Two-sided Dirac bounds for a quark with scalar confinement

In the continuum in two dimensions (ħ = c = 1, unit mass), the radial Dirac equations are G′ + κG/r = (1 + S + E − V)F and F′ − κF/r = (1 + S − E + V)G, with V = −0.8/√(r² + 1) and S = 2 ln(1 + r). Bound the lowest level above −1 for κ = −1/2, κ = −3/2 and κ = 1/2. Errors are relative to E.

Bounds are rounded outwards (lower ones down, upper ones up). Errors come from the printed numbers.

Eliminating F shows that Q = ∫[(G′ + κG/r)²/(1 + S + E − V) + (1 + S − E + V)G²] dr vanishes on an eigenfunction. Its denominator is positive for E > −1, as V ≤ S. Completing the square with any guess y(r) for −F/G gives Q ≥ ∫(1 + y²)(L − E)G² dr, where L = V + ((1 + S)(1 − y²) + y′ − 2κy/r)/(1 + y²). So E ≥ inf L. Since Q falls as E rises, any G with Q < 0 at a trial energy puts a level below it (Talman's minimax). Averages are taken in G². From a simple start, and with coefficients from convex optimization, each step adds the term that does best and can be rounded and proved in interval arithmetic, with near ties going to the shorter formula. A few of the others, picked by rank, are compared with it, using unrounded and uncertified optima. The tables give L at a few radii, the lower bound's error, and the time to round and prove it. Errors are measured from the middle of a validated node count's interval.

Take κ = −1/2.
1. With y = 0.3, L = V + (0.91(1 + S) + 0.3/r)/1.09 ≥ 1.33, tightest at r ≈ 0.44.
2. Adding r e^(−0.5r) removes 96% of the error. That gain would be 99.8% as large with r/(1 + r) and 48% with 1/(0.2 + r). With y = 0.023 + 0.613r e^(−0.5r), y′ + y/r = 0.023/r + 0.3065(4 − r)e^(−0.5r) and L ≥ 1.678, tightest at r ≈ 0.24 and 0.99.
3. Adding r/(1 + r) removes 73% of the error. That gain would be 72% as large with r/√(0.04 + r²) and 29% with e^(−2r). With y = 0.001 + 0.24r e^(−0.5r) + 0.494r/(1 + r), y′ + y/r = 0.001/r + 0.12(4 − r)e^(−0.5r) + 0.494(2 + r)/(1 + r)² and L ≥ 1.6887, tightest at r ≈ 0.75.
4. Adding r e^(−2r) removes 94% of the error. That gain would be 99% as large with e^(−r) and 17% with r/(0.2 + r). With y = 0.00006 + 0.073r e^(−0.5r) + 0.7188r/(1 + r) − 0.0464r e^(−2r), y′ + y/r = 0.00006/r + 0.0365(4 − r)e^(−0.5r) + 0.7188(2 + r)/(1 + r)² + 0.0928(r − 1)e^(−2r) and L ≥ 1.69237, tightest at r ≈ 0.46 and 1.2.
A node count gives 1.692614 < E < 1.692615.
step | L(0.07) | L(0.29) | L(0.61) | L(1) | L(2) | error | time
1 | 4.08 | 1.44 | 1.40 | 1.70 | 2.45 | 21% | 20 ms
2 | 1.813 | 1.680 | 1.688 | 1.679 | 1.860 | 0.86% | 0.1 s
3 | 1.6912 | 1.6915 | 1.6893 | 1.6912 | 1.7775 | 0.23% | 0.2 s
4 | 1.69244 | 1.69251 | 1.69247 | 1.69249 | 1.7033 | 0.014% | 0.4 s
G = √r e^(−1.4r) has ⟨V + S⟩ ≈ 0.3486 and ⟨1.4²/(2.8 + S − V)⟩ ≈ 0.4436, whose sum is below 0.8, so E ≤ 1.8 (6.3%). G = √r e^(−3.39√(r² + 2.25)) has ⟨V + S⟩ ≈ 0.2744687 and ⟨(3.39r/√(2.25 + r²))²/(2.6928 + S − V)⟩ ≈ 0.4183261, whose sum is below 0.6928, so E ≤ 1.6928 (0.011%). The Schrödinger equation gives about 2.088, rest mass included, which these bounds exclude even without the node count.

Take κ = −3/2.
1. With y = 0.3, L = V + (0.91(1 + S) + 0.9/r)/1.09 ≥ 2.22, tightest at r ≈ 0.82.
2. Adding e^(−r) removes 98% of the error. That gain would be 91% as large with r/(4 + r²). With y = 0.499 − 0.486e^(−r), y′ + 3y/r = 1.497/r + 0.486(r − 3)e^(−r)/r and L ≥ 2.4089, tightest at r ≈ 1.3.
3. Adding r/(4 + r²) removes 67% of the error. That gain would be 50% as large with r e^(−0.5r). With y = 0.59 − 0.582e^(−r) − 0.2755r/(4 + r²), y′ + 3y/r = 1.77/r + 0.582(r − 3)e^(−r)/r − 0.551(8 + r²)/(4 + r²)² and L ≥ 2.4112, tightest at r ≈ 0.64 and 1.6.
A node count gives 2.412318 < E < 2.412319.
step | L(0.3) | L(0.64) | L(1) | L(1.5) | L(2) | error | time
1 | 3.26 | 2.28 | 2.25 | 2.47 | 2.72 | 8.0% | 20 ms
2 | 2.4172 | 2.4107 | 2.4102 | 2.4109 | 2.4315 | 0.14% | 0.1 s
3 | 2.4210 | 2.4113 | 2.4120 | 2.4114 | 2.4138 | 0.046% | 0.1 s
G = r^(3/2) e^(−1.8r) has ⟨V + S⟩ ≈ 0.87610 and ⟨1.8²/(3.473 + S − V)⟩ ≈ 0.59659, whose sum is below 1.473, so E ≤ 2.473 (2.5%). G = r^(3/2) e^(−3.16√(r² + 2.25)) has ⟨V + S⟩ ≈ 0.8325471 and ⟨(3.16r/√(2.25 + r²))²/(3.41262 + S − V)⟩ ≈ 0.5800628, whose sum is below 1.41262, so E ≤ 2.41262 (0.012%).

Take κ = 1/2.
1. With y = −0.48/r + 0.4, y′ − y/r = 0.96/r² − 0.4/r and L ≥ 2.33, tightest at r ≈ 0.89.
2. Adding 1/(1 + r) removes 98% of the error. That gain would be 99% as large with e^(−r). With y = −0.453/r + 0.698 − 0.6287/(1 + r), y′ − y/r = 0.906/r² − 0.698/r + 0.6287(1 + 2r)/(r(1 + r)²) and L ≥ 2.4735, tightest at r ≈ 0.42 and 1.2.
3. Adding r/√(4 + r²) removes 88% of the error. That gain would be 95% as large with r e^(−5r). With y = −0.466/r + 0.562 − 0.42834/(1 + r) + 0.10756r/√(4 + r²), y′ − y/r = 0.932/r² − 0.562/r + 0.42834(1 + 2r)/(r(1 + r)²) − 0.10756r²/(4 + r²)^(3/2) and L ≥ 2.47547, tightest at r ≈ 0.30, 0.78 and 1.6.
A node count gives 2.475742 < E < 2.475743.
step | L(0.1) | L(0.55) | L(0.99) | L(1.5) | L(2) | error | time
1 | 2.65 | 2.49 | 2.35 | 2.51 | 2.72 | 5.9% | 80 ms
2 | 2.5367 | 2.4748 | 2.4741 | 2.4743 | 2.4777 | 0.091% | 0.2 s
3 | 2.48065 | 2.47571 | 2.47559 | 2.47549 | 2.47652 | 0.011% | 0.4 s
G = r^(3/2) e^(−1.7r) has ⟨V + S⟩ ≈ 0.94780 and ⟨(2/r − 1.7)²/(3.543 + S − V)⟩ ≈ 0.59519, whose sum is below 1.543, so E ≤ 2.543 (2.7%). G = r^(3/2) e^(−4.27√(r² + 6.25)) has ⟨V + S⟩ ≈ 0.8757456 and ⟨(2/r − 4.27r/√(6.25 + r²))²/(3.47599 + S − V)⟩ ≈ 0.6002413, whose sum is below 1.47599, so E ≤ 2.47599 (0.010%).

Without the node counts, the best bounds above put E(−3/2) − E(−1/2) between 0.7184 and 0.7203, and E(1/2) − E(−3/2) between 0.0628 and 0.0648, which fixes the sign of this spin–orbit splitting.